Lowest level of a polyomino of 15 squares with free, attractive and hard walls

· · A B ·
C D E F ·
G H I J K
L M N O ·

In the union of these 15 unit squares, a particle has the energy ∫|∇ψ|² + ∮αψ², so that ∂ψ/∂n + αψ = 0 on the boundary. Here α = ∞ (hard, ψ = 0) along the bottom of LMNO, the top of CD and the top of AB; α = −0.5 along the left of A, the right of K and the bottom of K; and α = 0 (free, or Neumann) on every other wall. Bound the lowest eigenvalue λ, in the continuum, and decide its sign. Where is the coarse lower bound's slack?

Bounds are rounded outwards (lower ones down, upper ones up). Gaps come from the printed numbers.

Along a straight run of squares, the energy per unit probability is at least the lowest level of an interval with the same length and end coefficients.

direction | runs | length | α at the ends | level ≥
along x | AB | 2 | −0.5, 0 | −0.360
along x | CDEF, LMNO | 4 | 0, 0 | 0
along x | GHIJK | 5 | −0.5, 0 | −0.257
along y | AEIN, BFJO | 4 | ∞, ∞ | 0.616
along y | CGL, DHM | 3 | ∞, ∞ | 1.096
along y | K | 1 | −0.5, 0 | −0.596

No square's two runs are cheaper than K's, so slicing gives λ ≥ −0.853.

From above, try a piecewise bilinear ψ with these corner values:

 ·  ·  0  0  0  ·
 0  0  0  1  1  ·
 0  0  1  2  6 15
 0  0  1  2  7 20
 0  0  0  0  0  ·

Summed over A to O, ∫|∇ψ|² = (4 + 6 + 0 + 4 + 12 + 94 + 0 + 6 + 6 + 124 + 796 + 0 + 4 + 16 + 184)/6 = 628/3 and ∫ψ² = (4 + 12 + 0 + 4 + 42 + 268 + 0 + 12 + 84 + 712 + 5578 + 0 + 4 + 28 + 268)/36 = 1754/9. The integral of ψ² is 1514/3 where α = −0.5. So λ ≤ −387/1754 ≤ −0.2206.

Hersch's method gives each shared edge its own number p, and adds p∫ψ² over that edge to the energy on one side and −p∫ψ² on the other, which changes nothing in total. Each square then separates into intervals with these Robin coefficients at their ends (α at walls), and λ is at least the lowest square's level. The table gives each interval's two coefficients and its ground state, with rounded constants and coordinates measured within the square, and adds up the exact levels, each rounded down.

square | x ends: ground state | y ends: ground state | level ≥
A | (−0.5, −0.5): cosh(1.04x − 0.52) | (−0.7, ∞): sin(0.921(1−y)) | −1.090 + 0.847 = −0.243
B | (0.5, 0): cos(0.653(1−x)) | (−1.2, ∞): sinh(0.790(1−y)) | 0.426 − 0.625 = −0.199
C | (0, −1): cosh(1.20x) | (−0.6, ∞): sin(1.05(1−y)) | −1.440 + 1.108 = −0.332
D | (1, −1.5): cosh(1.53x + 0.78) | (−0.2, ∞): sin(1.43(1−y)) | −2.341 + 2.050 = −0.291
E | (1.5, −0.9): sinh(0.793x + 0.59) | (−0.2, 0.7): cos(0.555y + 0.35) | −0.630 + 0.307 = −0.323
F | (0.9, 0): cos(0.827(1−x)) | (−1, 1.2): sinh(0.970(1−y) + 1.1) | 0.684 − 0.941 = −0.257
G | (0, −1): cosh(1.20x) | (0.7, 0.6): cos(1.08y − 0.57) | −1.440 + 1.168 = −0.272
H | (1, −1): exp(x) | (0.7, 0.2): cos(0.889y − 0.67) | −1.000 + 0.789 = −0.211
I | (1, −1): exp(x) | (0.5, 0.2): cos(0.802y − 0.56) | −1.000 + 0.643 = −0.357
J | (1, −1.5): cosh(1.53x + 0.78) | (1.4, 1): cos(1.40y − 0.78) | −2.341 + 1.969 = −0.372
K | (1.5, −0.5): sin(0.432x + 0.28) | (−0.5, 0): cosh(0.772(1−y)) | 0.186 − 0.596 = −0.410
L | (0, −0.9): cosh(1.12x) | (∞, −0.7): sin(0.921y) | −1.247 + 0.847 = −0.400
M | (0.9, −1): cosh(1.02x + 1.4) | (∞, −0.7): sin(0.921y) | −1.033 + 0.847 = −0.186
N | (1, −1.3): cosh(1.33x + 0.98) | (∞, −0.5): sin(1.17y) | −1.759 + 1.358 = −0.401
O | (1.3, 0): cos(0.943(1−x)) | (∞, −1.4): sinh(1.14y) | 0.889 − 1.301 = −0.412

Hence λ ≥ −0.412, set by O. Subdividing tightens this. Each row below uses the optimal p on its grid for the lower bound, and Rayleigh–Ritz with piecewise biquadratic functions for the upper one. The best trial state's kinetic energy is 1.01. Graded parts grow as 1:3:5:… from both ends.

parts per side | numbers p | functions | lower | upper | gap/kinetic energy | time
1 | 21 | 60 | −0.399 | −0.336 | 6.2% | 6 ms
2 equal | 102 | 242 | −0.386 | −0.347 | 3.9% | 20 ms
4 graded | 444 | 966 | −0.365 | −0.354 | 1.1% | 30 ms
8 graded | 1848 | 3854 | −0.3590 | −0.3562 | 0.28% | 0.1 s
16 graded | 7536 | 15390 | −0.35723 | −0.35648 | 0.074% | 0.8 s

The attraction pulls λ below zero, which the bilinear trial state is the first to prove.

With undivided squares, the best p makes all 15 levels equal, and their Lagrange multipliers act as probabilities. On the best trial state the 15 inequalities have a total slack of −0.35648 − (−0.399) ≈ 0.043. The shares, uncertified, are:

square | multiplier | trial probability | slack
K | 85.0% | 84.8% | 29.5%
J | 8.7% | 8.8% | 24.1%
F | 2.7% | 2.5% | 17.0%
O | 1.5% | 1.9% | 25.0%
I | 0.8% | 0.8% | 0.6%
E | 0.6% | 0.5% | 1.7%
A | 0.1% | 0.1% | 1.3%
the other eight together | 0.6% | 0.6% | 0.8%